Casimir bounds for Cr₈Ni as a ring of 9

Sites 1…8 are Cr³⁺ (s = 3/2); site 9 is Ni²⁺ (s = 1). H = Σ J Sᵢ·Sⱼ over 9 bonds (model values, cm⁻¹):
J = 14 on 1–9, 8–9
J = 12 on 1–2, 2–3, 3–4, 4–5, 5–6, 6–7, 7–8
Bound E₀, the lowest of its 196,608 energies, by splitting H into solvable pieces.

Bounds are rounded outwards (lower ones down, upper ones up). Gaps, the slack and its shares come from the printed numbers.

If H is a sum of pieces, E₀ is at least the sum of their lowest eigenvalues. S(A) sums the spins on the sites A, so S(A)² = Σ s(s+1) + 2Σ Sᵢ·Sⱼ. Two such spins of sizes a and b, coupled to c (written a ⊗ b → c), have S(A)·S(B) = [c(c+1) − a(a+1) − b(b+1)]/2. Images are under (1 8)(2 7)(3 6)(4 5).

Minimizing each bond, E₀ ≥ −7×12×(3/2)×(3/2 + 1) − 2×14×1×(3/2 + 1) = −385. That would need S₂·S(1,3) = −2×3.75 = −7.5, below its minimum −6.

A star is a site with some of its neighbours. A linear program shares the couplings among stars:
  6 S₁·S(2,9) ≥ −6×(3/2)×(5/2 + 1) = −31.5; likewise S₈·S(7,9)
  6 S₂·S(1,3) ≥ −6×(3/2)×(3 + 1) = −36; likewise S₇·S(6,8)
  6 S₃·S(2,4) ≥ −6×(3/2)×(3 + 1) = −36; likewise S₆·S(5,7)
  6 S₄·S(3,5) ≥ −6×(3/2)×(3 + 1) = −36; likewise S₅·S(4,6)
  8 S₉·S(1,8) ≥ −8×1×(3 + 1) = −32
Pairs in several pieces get their full J: 2×6 = 12 on 1–2, 2–3, 3–4, 4–5; 8 + 6 = 14 on 1–9 (and pairs equivalent by symmetry). So E₀ ≥ −2×31.5 − 2×36 − 2×36 − 2×36 − 32 = −311.

Any state's mean energy bounds E₀ from above. A collinear state with 2, 4, 6, 8 down frustrates 1–9 and gives −7×27 − 21 + 21 = −189. In a coupled state Sᵢ acts as gᵢS(A) (projection theorem), with g = 1 at first. Joining A to B adds the energy K times the product S(A)·S(B), where K = Σ J gᵢgⱼ over the bonds between them:
  Align S(6,8) to 3: g = 1/2.
  S(6,8) with S₇, 3 ⊗ 3/2 → 3/2: product (3.75 − 12 − 3.75)/2 = −6, K = 2×12×(1/2) = 12, energy −72; g scales by (12 − 6)/3.75 = 8/5 and −3/5.
  S₁ with S₉, 3/2 ⊗ 1 → 1/2: product (0.75 − 3.75 − 2)/2 = −2.5, K = 14, energy −35; g scales by (3.75 − 2.5)/0.75 = 5/3 and −2/3.
  S₄ with S(6,7,8), 3/2 ⊗ 3/2 → 3: product (12 − 3.75 − 3.75)/2 = 2.25, K = 0, energy 0; g scales by 1/2 and 1/2.
  S(4,6,7,8) with S₅, 3 ⊗ 3/2 → 3/2: product (3.75 − 12 − 3.75)/2 = −6, K = 12×(1/2) + 12×(2/5) = 10.8, energy −64.8; g scales by (12 − 6)/3.75 = 8/5 and −3/5.
  S(1,9) with S₂, 1/2 ⊗ 3/2 → 1: product (2 − 0.75 − 3.75)/2 = −1.25, K = 12×(5/3) = 20, energy −25; g scales by (0.75 − 1.25)/2 = −1/4 and 5/4.
  S(1,2,9) with S(4…8), 1 ⊗ 3/2 → 5/2: product (8.75 − 2 − 3.75)/2 = 1.5, K = 14×(1/6)×(16/25) = 112/75, energy 2.24; g scales by (2 + 1.5)/8.75 = 2/5 and 3/5.
  S(1,2,4…9) with S₃, 5/2 ⊗ 3/2 → 1: product (2 − 8.75 − 3.75)/2 = −5.25, K = 12×(1/2) + 12×(12/25) = 11.76, energy −61.74.
So E₀ ≤ −72 − 35 − 64.8 − 25 + 2.24 − 61.74 = −256.3, with S = 1.

method | certified E₀ | relative gap to −286.06
9 bonds | ≥ −385.00 | 35%
+ 9 stars | ≥ −311.00 | 8.7%
+ mixtures of S(A)², S(B)², S(A)·S(B) (0.7 s) | ≥ −299.97 | 4.9%
SDP, ⟨O†O⟩ ≥ 0 for O linear in the spins (20 moments, <0.1 s) | ≥ −368.17 | 29%
SDP, O quadratic (366 moments, 0.6 s) | ≥ −289.04 | 1.0%
collinear | ≤ −189.00 | 34%
coupled | ≤ −256.30 | 10%
matrix-product state (44 multiplets kept, S = 0, 1 s) | ≤ −286.06 | 0

Uncertified ⟨Sᵢ·Sⱼ⟩, averaged over images, in the matrix-product state (coupled state in brackets): −3.02 (−2.54) on 1–2, −1.79 (−1.17) on 1–9, −2.56 (−2.81) on 2–3, −2.97 (−2.46) on 3–4, −2.56 (−3.00) on 4–5. The last split's slack, −286.06 + 311 = 24.94, divides among its pieces by how far their means in that state (from unrounded correlations) exceed their minima:
piece | mean | minimum | share with images
6 S₃·S(2,4) | −33.2 | −36 | 22%
6 S₄·S(3,5) | −33.2 | −36 | 22%
6 S₁·S(2,9) | −28.8 | −31.5 | 22%
6 S₂·S(1,3) | −33.5 | −36 | 20%
8 S₉·S(1,8) | −28.6 | −32 | 14%